Bounds on the charge dispersion of a superconducting island with Josephson energy −12 cos φ − 4 cos 2φ − 0.6 cos 4φ − 5 cos 6φ

A superconducting island has H = 4(n − g)² + V in units of its charging energy e²/2C, with V = −12 cos φ − 4 cos 2φ − 0.6 cos 4φ − 5 cos 6φ. The phase φ has period 2π, and n = −i d/dφ counts Cooper pairs, with no cut-off. The offset charge is g. Bound the charge dispersion, Δ, which is the ground energy at g = ½ minus that at g = 0.

Bounds, including derived ones, are rounded outwards (lower ones down, upper ones up). The relative width of Δ's interval comes from the printed numbers.

Gauging g away makes ψ periodic at g = 0 and antiperiodic at g = ½. Let E₀ be the lowest periodic level, and E₊ and E₋ the lowest even and odd antiperiodic ones, so that Δ = min(E₊, E₋) − E₀. In z = cos φ, V = −160z⁶ + 235.2z⁴ − 93.2z² − 12z + 8.4. Each of these states has the sign of a known function G, so μₜ = ∫zᵗ Gψ dφ are moments of a positive measure (Handy and Bessis). Write (H − E)Gh = GR, with primes for d/dz. Then ∫GRψ = 0 for h = zᵗ is their recursion, and their Hankel minors are nonnegative.
For E₀, with G = 1 and μ₀ = 1:
  R = (4z² − 4)h″ + 4zh′ + (−160z⁶ + 235.2z⁴ − 93.2z² − 12z + 8.4 − E)h
  −160μₜ₊₆ + 235.2μₜ₊₄ − 93.2μₜ₊₂ − 12μₜ₊₁ + [0.4(10t² + 21) − E]μₜ − 4t(t − 1)μₜ₋₂ = 0
  μ₆ = (42 − 5E − 60μ₁ − 466μ₂ + 1176μ₄)/800
  μ₇ = (62μ₁ − 5Eμ₁ − 60μ₂ − 466μ₃ + 1176μ₅)/800
  μ₈ = (2174 − 735E − 8820μ₁ − 56302μ₂ − 500Eμ₂ − 6000μ₃ + 126272μ₄)/80000
  μ₄μ₆ − μ₅² = (42μ₄ − 5Eμ₄ − 60μ₁μ₄ − 466μ₂μ₄ + 1176μ₄² − 800μ₅²)/800 ≥ 0
For E₊, with G = cos(φ/2) and μ₀ = 1:
  R = (4z² − 4)h″ + (8z − 4)h′ + (−160z⁶ + 235.2z⁴ − 93.2z² − 12z + 9.4 − E)h
  −160μₜ₊₆ + 235.2μₜ₊₄ − 93.2μₜ₊₂ − 12μₜ₊₁ + [0.2(20t² + 20t + 47) − E]μₜ − 4tμₜ₋₁ − 4t(t − 1)μₜ₋₂ = 0
  μ₆ = (47 − 5E − 60μ₁ − 466μ₂ + 1176μ₄)/800
  μ₇ = (−20 + 87μ₁ − 5Eμ₁ − 60μ₂ − 466μ₃ + 1176μ₅)/800
  μ₈ = (2909 − 735E − 12820μ₁ − 51802μ₂ − 500Eμ₂ − 6000μ₃ + 126272μ₄)/80000
  μ₄μ₆ − μ₅² = (47μ₄ − 5Eμ₄ − 60μ₁μ₄ − 466μ₂μ₄ + 1176μ₄² − 800μ₅²)/800 ≥ 0
For E₋, with G = sin(φ/2) and μ₀ = 1:
  R = (4z² − 4)h″ + (8z + 4)h′ + (−160z⁶ + 235.2z⁴ − 93.2z² − 12z + 9.4 − E)h
  −160μₜ₊₆ + 235.2μₜ₊₄ − 93.2μₜ₊₂ − 12μₜ₊₁ + [0.2(20t² + 20t + 47) − E]μₜ + 4tμₜ₋₁ − 4t(t − 1)μₜ₋₂ = 0
  μ₆ = (47 − 5E − 60μ₁ − 466μ₂ + 1176μ₄)/800
  μ₇ = (20 + 87μ₁ − 5Eμ₁ − 60μ₂ − 466μ₃ + 1176μ₅)/800
  μ₈ = (2909 − 735E − 4820μ₁ − 51802μ₂ − 500Eμ₂ − 6000μ₃ + 126272μ₄)/80000
  μ₄μ₆ − μ₅² = (47μ₄ − 5Eμ₄ − 60μ₁μ₄ − 466μ₂μ₄ + 1176μ₄² − 800μ₅²)/800 ≥ 0

An h with R > 0 contradicts this, and so excludes E. For G = 1 and E = −9.1,
  h = −z⁸ − z⁷ + z⁶ + z⁵ − 0.1z⁴ − 0.6z³ − 0.9z² − 1.03z − 0.39
  h′ = −8z⁷ − 7z⁶ + 6z⁵ + 5z⁴ − 0.4z³ − 1.8z² − 1.8z − 1.03
  h″ = −56z⁶ − 42z⁵ + 30z⁴ + 20z³ − 1.2z² − 3.6z − 1.8
  R = 160z¹⁴ + 160z¹³ − 395.2z¹² − 395.2z¹¹ + 344.4z¹⁰ + 436.4z⁹ − 234.22z⁸ − 295.02z⁷ + 233.54z⁶ + 100.364z⁵ − 128.798z⁴ − 5.304z³ + 23.358z² − 3.065z + 0.375
R is positive for −1 < z < 1, with minimum 0.080 at z ≈ 0.948. Here h changes sign at z ≈ −0.598. Kept only where h < 0, so that hR < 0, the test function is a trial state of energy below E, so E₀ < −9.1.
For G = cos(φ/2) and E = −10.7,
  h = z⁶ − 1.3z⁴ + z² − 0.02z + 0.44
  h′ = 6z⁵ − 5.2z³ + 2z − 0.02
  h″ = 30z⁴ − 15.6z² + 2
  R = −160z¹² + 443.2z¹⁰ − 558.96z⁸ − 8.8z⁷ + 474.06z⁶ − 13.104z⁵ − 239.842z⁴ + 10.664z³ + 65.732z² − 13.842z + 0.924
R is positive for −1 < z < 1. As h > 0 too, the local energy E + R/h exceeds E, and E₊ > −10.7 (Barta).
The table has the best bounds found as more moments are used, each with an exactly checked h. Diagonalization guides the search for E.

moments up to | E₀ | E₊ | E₋ | Δ | seconds
z⁶ | [−21.7, 13.8] | [−20.7, 14.8] | [−20.7, 14.8] | ≤ 36.5 | 0.1
z⁸ | [−15.8, −3.1] | [−15.4, −3.3] | [−5.8, 8.9] | ≤ 12.5 | 0.2
z¹⁰ | [−14.4, −3.9] | [−13.4, −4.4] | [−2.5, 6.3] | ≤ 10 | 0.2
z¹² | [−10.9, −7.2] | [−10.4, −8.1] | [−0.2, 4.7] | ≤ 2.8 | 0.2
z¹⁶ | [−9.54, −9.35] | [−9.51, −9.37] | [2.46, 2.57] | ≤ 0.17 | 0.3
z²⁰ | [−9.4470, −9.4434] | [−9.4445, −9.4423] | [2.5168, 2.5189] | ≤ 0.0047 | 0.4
z²⁴ | [−9.44527, −9.44513] | [−9.443421, −9.443358] | [2.51783, 2.51801] | [0.001709, 0.001912] | 0.6
z²⁸ | [−9.4452044, −9.4452027] | [−9.44339069, −9.4433896] | [2.51792510, 2.51792584] | [0.00181201, 0.00181480] | 1

The last interval for Δ has a width of 0.0015 times its midpoint. At g = ½ the ground state is even about φ = 0 in this gauge, and the first excitation energy lies in [11.96131470, 11.96131653].

The same method gives Δ as the capacitance is scaled, with V and the unit of energy kept. The factor 3 was not tried, as diagonalization gives too small a Δ there.

factor | Δ
0.5 | [0.061719, 0.061770]
1 | [0.00181201, 0.00181480]
2 | [0.00001051440, 0.00001051485]